A lower bound worked in full for NPN with N1–P–N2 at 90°, (5e, 4o)

The model geometry is linear, with these bond lengths in Å: each P–N 1.54. From there the angle N1–P–N2 is set to 90°. H is the Coulomb Hamiltonian of 5 electrons in the 4 natural orbitals of a ²A₂ CASSCF/def2-SVP solution, with 12 inner orbitals (7 a₁, 1 b₁, 4 b₂) kept full.

Orbitals (C2v labels; main atomic weights):
1 (b₂): nonbonding; N 2s 72%, N 2p 26%
2 (b₁): π(P–N); N 2p 50%, P 3p 49%
3 (a₂): nonbonding π; N 2p 98%
4 (b₁): π*(P–N); P 3p 51%, N 2p 49%

With E_pq = Σ_σ a†_pσ a_qσ, and leaving out the constant energy of the nuclei and inner orbitals, H = Σ h_pq E_pq + ½ Σ (pq|rs)(E_pq E_rs − δ_qr E_ps). The integrals below, rounded to whole millihartrees (mEh), define this finite model, whose lower bounds say nothing about the continuum. Those not related to them by permutation symmetry are zero.
h₁₁ = −2235, h₂₂ = −1878, h₃₃ = −1870, h₄₄ = −1539, h₂₄ = 191
(11|11) = 477, (22|22) = 385, (33|33) = 457, (44|44) = 386, (11|22) = 349, (11|33) = 425, (11|44) = 356, (22|33) = 384, (22|44) = 375, (33|44) = 383
(12|12) = 23, (13|13) = 53, (14|14) = 31, (23|23) = 124, (24|24) = 85, (34|34) = 118
(11|24) = −88, (12|14) = −25, (22|24) = −9, (23|34) = −114, (24|33) = −86, (24|44) = −10

Enclose its lowest doublet energy E by a trial state and a certificate short enough to check.

Energy bounds are rounded outwards (lower ones down, upper ones up), and floors on eigenvalues and the certificate's constant are rounded down. Gaps come from the printed energies.

The determinant Φ with occupations |2210⟩ has E₀ = 2h₁₁ + 2h₂₂ + h₃₃ + (11|11) + (22|22) + 4(11|22) + 2(11|33) + 2(22|33) − 2(12|12) − (13|13) − (23|23) = −6443. These orthogonal functions have its spin:
E₃₂E₄₃Φ, with squared norm 2 and coupling to Φ −h₂₄ − 2(11|24) + (12|14) − (22|24) + 2(23|34) − (24|33) = −173
E₄₂²Φ/2, with coupling to Φ (24|24) = 85, lies −2h₂₂ + 2h₄₄ − (22|22) + (44|44) − 4(11|22) + 4(11|44) − 2(22|33) + 2(33|44) + 2(12|12) − 2(14|14) + (23|23) − (34|34) = 695 above it
On Φ and these, H − E₀ has the lower triangle [0; −173, 961; 85, 170, 695]. The coefficients 1, 0.19, −0.16 give E ≤ −6443 − 50.7919/1.0978 ≤ −6489.26. Full CI, which is numerically exact, gives E ≤ −6499.301, so the correlation energy E₀ − E is 56.301 mEh.

On 5 electrons, H is a sum over pairs of K = (h + h′)/4 + v, where h and h′ act on the pair's two electrons and v is their repulsion. A doublet has on average 4 singlet and 6 triplet pairs. Each costs at least K's lowest eigenvalue for its spin (the D condition). The normalized pair 11 has 2×(−2235)/4 + 477 = −640.5, and 12 has (−2235 − 1878)/4 + 349 ± 23. Here are K's blocks, as rounded lower triangles, each with a floor on its eigenvalues that was proved by exact elimination.
Singlet 11, 22, 24, 33, 44: [−640.5; 23.0, −554.0; −35.4, 54.8, −394.3; 53.0, 124.0, −161.2, −478.0; 31.0, 85.0, 53.4, 118.0, −383.5] ≥ −720.5
Singlet 12, 14: [−656.3; −65.3, −556.5] ≥ −688.6
Singlet 13: at least −548.3
Singlet 23, 34: [−429.0; −152.3, −351.3] ≥ −547.4
Triplet 12, 14: [−702.3; −15.3, −618.5] ≥ −705.1
Triplet 13: at least −654.3
Triplet 23, 34: [−677.0; −75.8, −587.3] ≥ −720.3
Triplet 24: at least −564.3
So E ≥ −4×720.5 − 6×720.3 = −7203.8, a gap of 1251% of the correlation energy.

Holes give the Q condition. The full shell has the Fock elements F₁₁ = −2235 + 477 + 2×349 − 23 + 2×425 − 53 + 2×356 − 31 = 395, F₂₂ = −1878 + 385 + 2×349 − 23 + 2×384 − 124 + 2×375 − 85 = 491, F₃₃ = −1870 + 457 + 2×425 − 53 + 2×384 − 124 + 2×383 − 118 = 676, F₄₄ = −1539 + 386 + 2×356 − 31 + 2×375 − 85 + 2×383 − 118 = 841 and F₂₄ = −37, and the energy tr(h + F) = −5119. Its 3 holes have −F for h and the same repulsion, and form 1.5 singlet and 1.5 triplet pairs.
Singlet 11, 22, 24, 33, 44: [82.0; 23.0, −106.0; −35.4, 13.4, −206.0; 53.0, 124.0, −161.2, −219.0; 31.0, 85.0, 12.0, 118.0, −455.0] ≥ −524.9
Singlet 12, 14: [−71.0; −94.5, −231.0] ≥ −274.9
Singlet 13: −57.5
Singlet 23, 34: [−75.5; −181.5, −257.5] ≥ −369.6
Triplet 12, 14: [−117.0; −44.5, −293.0] ≥ −303.7
Triplet 13: −163.5
Triplet 23, 34: [−323.5; −46.5, −493.5] ≥ −505.4
Triplet 24: −376.0
So E ≥ −5119 − 1.5×524.9 − 1.5×505.4 ≥ −6664.5, a gap of 293%.

Subtracting squares first does better. Let γ_pq = ⟨E_pq⟩ and Γ_pq,rs = Σ_στ ⟨a†_pσ a†_qτ a_sτ a_rσ⟩ = Γ_qp,sr = Γ_rs,pq in a real state, so that ⟨H⟩ = Σ h_pq γ_pq + ½ Σ (pr|qs) Γ_pq,rs. ‖B‖² is ⟨B†B⟩ summed over any spin components, P†_pq = a†_p↑a†_q↓ + a†_q↑a†_p↓ (one term if p = q), and T†_pq creates a normalized triplet pair.
s₁ = ‖E₃₄ − 0.7E₂₃ − 0.36E₃₂ + 0.23E₄₃‖² = 0.1296γ₂₂ + 0.5429γ₃₃ + γ₄₄ − 0.72γ₂₄ + 0.6196Γ₂₃,₃₂ + 1.0529Γ₃₄,₄₃ + 0.504Γ₂₂,₃₃ − 1.042Γ₂₃,₃₄ − 1.5656Γ₂₄,₃₃ + 0.46Γ₃₃,₄₄
s₂ = ‖P†₂₂ + 0.29P†₃₃ + 0.21P†₄₄‖² = 1.1282 − γ₂₂ − 0.0841γ₃₃ − 0.0441γ₄₄ + 0.5Γ₂₂,₂₂ + 0.04205Γ₃₃,₃₃ + 0.02205Γ₄₄,₄₄ + 0.29Γ₂₂,₃₃ + 0.21Γ₂₂,₄₄ + 0.0609Γ₃₃,₄₄
s₃ = ‖E₁₂ + 0.32E₂₁ + 0.09E₁₄‖² = 0.1024γ₁₁ + γ₂₂ + 0.0081γ₄₄ + 0.18γ₂₄ + 1.1024Γ₁₂,₂₁ + 0.0081Γ₁₄,₄₁ + 0.64Γ₁₁,₂₂ + 0.0576Γ₁₁,₂₄ + 0.18Γ₁₂,₄₁
s₄ = ‖P†₁₁ + 0.22P†₃₃ + 0.06P†₄₄‖² = 1.052 − γ₁₁ − 0.0484γ₃₃ − 0.0036γ₄₄ + 0.5Γ₁₁,₁₁ + 0.0242Γ₃₃,₃₃ + 0.0018Γ₄₄,₄₄ + 0.22Γ₁₁,₃₃ + 0.06Γ₁₁,₄₄ + 0.0132Γ₃₃,₄₄
s₅ = ‖P†₁₃‖² = 2 − γ₁₁ − γ₃₃ + Γ₁₃,₁₃ + Γ₁₃,₃₁
s₆ = ‖P†₁₂ − 0.76P†₁₄‖² = 3.1552 − 1.5776γ₁₁ − γ₂₂ − 0.5776γ₄₄ + 1.52γ₂₄ + Γ₁₂,₁₂ + Γ₁₂,₂₁ + 0.5776Γ₁₄,₁₄ + 0.5776Γ₁₄,₄₁ − 1.52Γ₁₂,₁₄ − 1.52Γ₁₂,₄₁
s₇ = ‖T†₁₂ − 0.94T†₁₄‖² = 5.6508 − 2.8254γ₁₁ − 1.5γ₂₂ − 1.3254γ₄₄ + 2.82γ₂₄ + 0.5Γ₁₂,₁₂ − 0.5Γ₁₂,₂₁ + 0.4418Γ₁₄,₁₄ − 0.4418Γ₁₄,₄₁ − 0.94Γ₁₂,₁₄ + 0.94Γ₁₂,₄₁
s₈ = ‖E₁₄ − 0.28E₂₁ + 0.05E₄₁‖² = 0.0809γ₁₁ + γ₄₄ + 0.0784Γ₁₂,₂₁ + 1.0025Γ₁₄,₄₁ − 0.56Γ₁₁,₂₄ + 0.1Γ₁₁,₄₄ − 0.028Γ₁₂,₄₁
s₉ = ‖P†₂₃ − 0.34P†₃₄‖² = 2.2312 − γ₂₂ − 1.1156γ₃₃ − 0.1156γ₄₄ + 0.68γ₂₄ + Γ₂₃,₂₃ + Γ₂₃,₃₂ + 0.1156Γ₃₄,₃₄ + 0.1156Γ₃₄,₄₃ − 0.68Γ₂₃,₃₄ − 0.68Γ₂₃,₄₃

In ⟨H⟩ − 77s₁ − 247s₂ − 33s₃ − 217s₄ − 113.6s₅ − 67.3s₆ − 52.3s₇ − 75s₈ − 124.8s₉, these coefficients change:
constant: −1.1282×247 − 1.052×217 − 2×113.6 − 3.1552×67.3 − 5.6508×52.3 − 2.2312×124.8 ≥ −1520.49
γ₁₁: −2235 − 0.1024×33 + 217 + 113.6 + 1.5776×67.3 + 2.8254×52.3 − 0.0809×75 ≈ −1659.91
γ₂₂: −1878 − 0.1296×77 + 247 − 33 + 67.3 + 1.5×52.3 + 124.8 ≈ −1403.43
γ₃₃: −1870 − 0.5429×77 + 0.0841×247 + 0.0484×217 + 113.6 + 1.1156×124.8 ≈ −1627.7
γ₄₄: −1539 − 77 + 0.0441×247 − 0.0081×33 + 0.0036×217 + 0.5776×67.3 + 1.3254×52.3 − 75 + 0.1156×124.8 ≈ −1556.98
γ₂₄: 382 + 0.72×77 − 0.18×33 − 1.52×67.3 − 2.82×52.3 − 0.68×124.8 ≈ 96.85
Γ₁₁,₁₁: 238.5 − 0.5×217 = 130
Γ₁₂,₁₂: 349 − 67.3 − 0.5×52.3 = 255.55
Γ₁₂,₂₁: 23 − 1.1024×33 − 67.3 + 0.5×52.3 − 0.0784×75 ≈ −60.41
Γ₁₃,₁₃: 425 − 113.6 = 311.4
Γ₁₃,₃₁: 53 − 113.6 = −60.6
Γ₁₄,₁₄: 356 − 0.5776×67.3 − 0.4418×52.3 ≈ 294.02
Γ₁₄,₄₁: 31 − 0.0081×33 − 0.5776×67.3 + 0.4418×52.3 − 1.0025×75 ≈ −60.22
Γ₂₂,₂₂: 192.5 − 0.5×247 = 69
Γ₂₃,₂₃: 384 − 124.8 = 259.2
Γ₂₃,₃₂: 124 − 0.6196×77 − 124.8 ≈ −48.51
Γ₃₃,₃₃: 228.5 − 0.04205×247 − 0.0242×217 ≈ 212.86
Γ₃₄,₃₄: 383 − 0.1156×124.8 ≈ 368.57
Γ₃₄,₄₃: 118 − 1.0529×77 − 0.1156×124.8 ≈ 22.5
Γ₄₄,₄₄: 193 − 0.02205×247 − 0.0018×217 ≈ 187.16
Γ₁₁,₂₂: 23 − 0.64×33 = 1.88
Γ₁₁,₂₄: −50 − 0.0576×33 + 0.56×75 ≈ −9.9
Γ₁₁,₃₃: 53 − 0.22×217 = 5.26
Γ₁₁,₄₄: 31 − 0.06×217 − 0.1×75 = 10.48
Γ₁₂,₁₄: −176 + 1.52×67.3 + 0.94×52.3 ≈ −24.54
Γ₁₂,₄₁: −50 − 0.18×33 + 1.52×67.3 − 0.94×52.3 + 0.028×75 ≈ −0.71
Γ₂₂,₃₃: 124 − 0.504×77 − 0.29×247 ≈ 13.56
Γ₂₂,₄₄: 85 − 0.21×247 = 33.13
Γ₂₃,₃₄: −228 + 1.042×77 + 0.68×124.8 ≈ −62.9
Γ₂₃,₄₃: −172 + 0.68×124.8 ≈ −87.14
Γ₂₄,₃₃: −228 + 1.5656×77 ≈ −107.45
Γ₃₃,₄₄: 118 − 0.46×77 − 0.0609×247 − 0.0132×217 ≈ 64.67
Sharing each, unrounded, among its equal moments gives new integrals, and a new K.
Singlet 11, 22, 24, 33, 44: [−569.95; 1.88, −563.71; −7.00, 4.39, −280.10; 5.26, 13.56, −75.98, −388.13; 10.48, 33.13, 2.98, 64.67, −404.16] ≥ −570.82
Singlet 12, 14: [−570.69; −0.52, −570.42] ≥ −571.10
Singlet 13: at least −571.11
Singlet 23, 34: [−547.09; −62.91, −405.10] ≥ −570.96
Triplet 12, 14: [−449.87; 0.19, −449.98] ≥ −450.13
Triplet 13: at least −449.91
Triplet 23, 34: [−450.07; 0.01, −450.10] ≥ −450.11
Triplet 24: at least −450.11
So E ≥ −1520.49 − 4×571.11 − 6×450.13 = −6505.71, a gap of 11%, and with the short trial state −6505.71 ≤ E ≤ −6489.26.

What each square buys, with the weights optimized afresh each time:
square | E ≥ with those up to it | E ≥ with all but it
s₁ | −6987 | −6686.0
s₂ | −6876 | −6713
s₃ | −6833 | −6648.8
s₄ | −6784 | −6736
s₅ | −6670.6 | −6656.4
s₆ | −6658.0 | −6647.0
s₇ | −6620.9 | −6621.7
s₈ | −6601.8 | −6620.9
s₉ | −6503.8 | −6601.8

A semidefinite program over all squares of aa, a†a† and a†a (DQG) certifies −6500.439 (a gap of 2.0%, in 0.02 s). Adding T1 and T2′, the sums of two squares of cubic operators whose three-electron terms cancel, gives −6499.302 (exact but for rounding).